A two-dimensional acceptor with heavy–light hole mixing

In effective atomic units H = ½p² + 0.2[(p_x² − p_y²)σ_x + 2p_xp_yσ_y] − 0.1σ_z − 1/r, with Pauli matrices σ for the two hole subbands. Enclose E, the lowest level with F_z = L_z + σ_z = 2, in the 2D continuum.

Bounds are rounded outwards (lower ones down, upper ones up), and each ε up to which W ≥ 0 is proved is rounded down. Gaps and percentages come from the printed numbers.

The bands' inverse masses are 0.6 and 1.4. At p = 0 the states σ_z = 1, −1 have energies −0.1 and 0.1, so the lowest edge is E₀ = −0.1. The kinetic energy is ½p·Gp for a 4×4 matrix G, whose symmetric choice has eigenvalues 0.2, 1 (×2) and 1.8. The momenta commute, so 0.4iε_abσ_z can be added to G_ab for free, which makes them 0.6 (×3) and 2.2.

The kinetic energy is at least 0.3p², and the sector's lowest Coulomb level has n = 3/2, so E ≥ −1/(2·0.6·1.5²) − 0.1 ≥ −0.4704. From above, the trial function r e^(−λr) with n, m, spin = 3/2, 1, ↑ has ⟨H⟩ = 0.5λ² − (2/3)λ − 0.1, and λ = 0.67 gives E ≤ −0.3222.

To prove E ≥ ε, show that H − ε has no negative eigenvalue. For a share t of the kinetic energy, write H − ε = [t(p² + λ²)/2 − 1/r] + W. The bracket is diagonal in the Sturmians, which are Coulomb functions with the common exponent λ and ⟨1/r⟩ = 1. Its entries are tλn − 1, with n = radial nodes + |m| + ½, so only the first few are negative. W is a sum of squares ‖Xψ‖². Projecting each Xψ on a few Sturmians can only lower it, and leaves a finite matrix (Bazley–Fox).

Take t = 0.59, λ = 0.96 and ε = −0.3719, so that W = ½p·(G − 0.59)p + diag(0.000028, 0.200028). Drop the last term, which is positive. Let c₁ to c₈ be ψ's coefficients on (n, m, spin) = (3/2, 1, ↑), (5/2, 1, ↑), (7/2, 1, ↑), (7/2, 3, ↓), (9/2, 1, ↑), (9/2, 3, ↓), (11/2, 1, ↑), (11/2, 3, ↓). The bracket is nonnegative on all others, and on these it gives
  −0.1504c₁² + 0.416c₂² + 0.9824c₃² + 0.9824c₄² + 1.5488c₅² + 1.5488c₆² + 2.1152c₇² + 2.1152c₈².
Projected on n ≤ 9/2, the term in p·(G − t)p adds
  0.2869(c₁ + 0.5103c₂ − 0.1660c₃ − 1.482c₄ − 0.2755c₅ − 0.7200c₆ − 0.1500c₇ − 0.3200c₈)²
  + 0.3479(c₂ + 0.4748c₃ + 0.1196c₄ − 0.5399c₅ − 1.411c₆ − 0.2939c₇ − 0.6271c₈)²
  + 0.3303(c₃ + (8√15/123)c₄ + 0.01638c₅ + 0.006040c₆ − 0.6191c₇ − 1.321c₈)²
  + 0.03226(c₄ + 0.2905c₆ − 0.04374c₈)²
  + 0.01249(c₅ + (40√7/287)c₆ + (√6/3)c₇ + (80√7/287)c₈)²
  + 0.02915(c₆ + (1/2)c₈)²
  + 0.002400(c₇)²
  + 0.02125(c₈)².
The sum has the diagonal 0.137, 0.839, 1.40, 1.67, 1.68, 2.42, 2.29, 2.89. Eliminating c₈ down to c₁ gives the pivots 2.89, 2.25, 2.36, 1.64, 1.64, 1.26, 0.657, 0.011. With no negative pivots, E ≥ −0.3719.

Now every square is projected on n ≤ N + 1. The upper bound is Rayleigh–Ritz's on n ≤ N, with its own λ, and both are checked in interval arithmetic.
N | functions | λ | t | lower | upper | gap/binding | seconds, given λ
3/2 | 1 | 0.95 | 0.59 | −0.375 | −0.322 | 0.21 | 0.09
5/2 | 2 | 0.95 | 0.57 | −0.3575 | −0.322 | 0.14 | 0.09
7/2 | 4 | 1.3 | 0.3 | −0.3538 | −0.3501 | 0.015 | 0.09
11/2 | 8 | 1.5 | 0.22 | −0.35215 | −0.35160 | 0.0022 | 0.09
15/2 | 12 | 1.5 | 0.22 | −0.35191 | −0.351755 | 6.2e-4 | 0.1
21/2 | 18 | 2 | 0.12 | −0.351822 | −0.3517907 | 1.2e-4 | 0.1
29/2 | 26 | 2 | 0.12 | −0.3518017 | −0.35179615 | 2.2e-5 | 0.1
41/2 | 38 | 2.5 | 0.08 | −0.35179759 | −0.35179690 | 2.7e-6 | 0.1
57/2 | 54 | 3 | 0.055 | −0.351797091 | −0.351796996 | 3.8e-7 | 0.1
The binding energy obeys 0.251796996 ≤ E₀ − E ≤ 0.251797091, and relative gaps use its lower end. The earlier lower bounds fall short of the best upper one by 47% (heaviest mass) and 8.0% (the worked projection).

At N = 29/2 and λ = 2, a small t leaves more Sturmians with tλn < 1, and a large t makes W ≥ 0 fail sooner:
t | 1/(tλ) | W ≥ 0 is proved up to ε = | lower
0.01 | 50.0 | −0.1200 | none found
0.03 | 16.7 | −0.1600 | −0.3518030
0.07 | 7.14 | −0.2400 | −0.3518023
0.12 | 4.17 | −0.3400 | −0.3518017
0.23 | 2.17 | −0.5600 | −0.561

The best Ritz function's moments (uncertified), with the first trial's in brackets, are ⟨1/r⟩ ≈ 0.522 (0.447), ⟨r⟩ ≈ 2.60 (2.99), ⟨p²⟩ ≈ 0.667 (0.449) and ⟨σ_z⟩ ≈ 0.910 (1.00). The weights of abs(m) = 1 and 3 are 0.9550 and 0.0450.

Other levels, bounded the same way:
sector | level | lower | upper | level − E ≥ | ≤
F_z = 1 | 1 | −2.39490 | −2.39463 | −2.04311 | −2.04283
F_z = 0 | 1 | −0.40051 | −0.40049 | −0.04872 | −0.04869
F_z = −1 | 1 | −2.21269 | −2.21242 | −1.86090 | −1.86062

The sector's lowest level of H + gσ_z is concave in g, and its slope is the mean ⟨σ_z⟩. So the chords between lower bounds at ±g and E ≤ −0.351796996 enclose that mean.
g | lower at g | lower at −g | mean ≥ | ≤
0.03 | −0.324780998 | −0.379327612 | 0.900 | 0.918
0.003 | −0.349069906 | −0.354529375 | 0.9090 | 0.9108
0.0003 | −0.351524141 | −0.352070093 | 0.90951 | 0.91033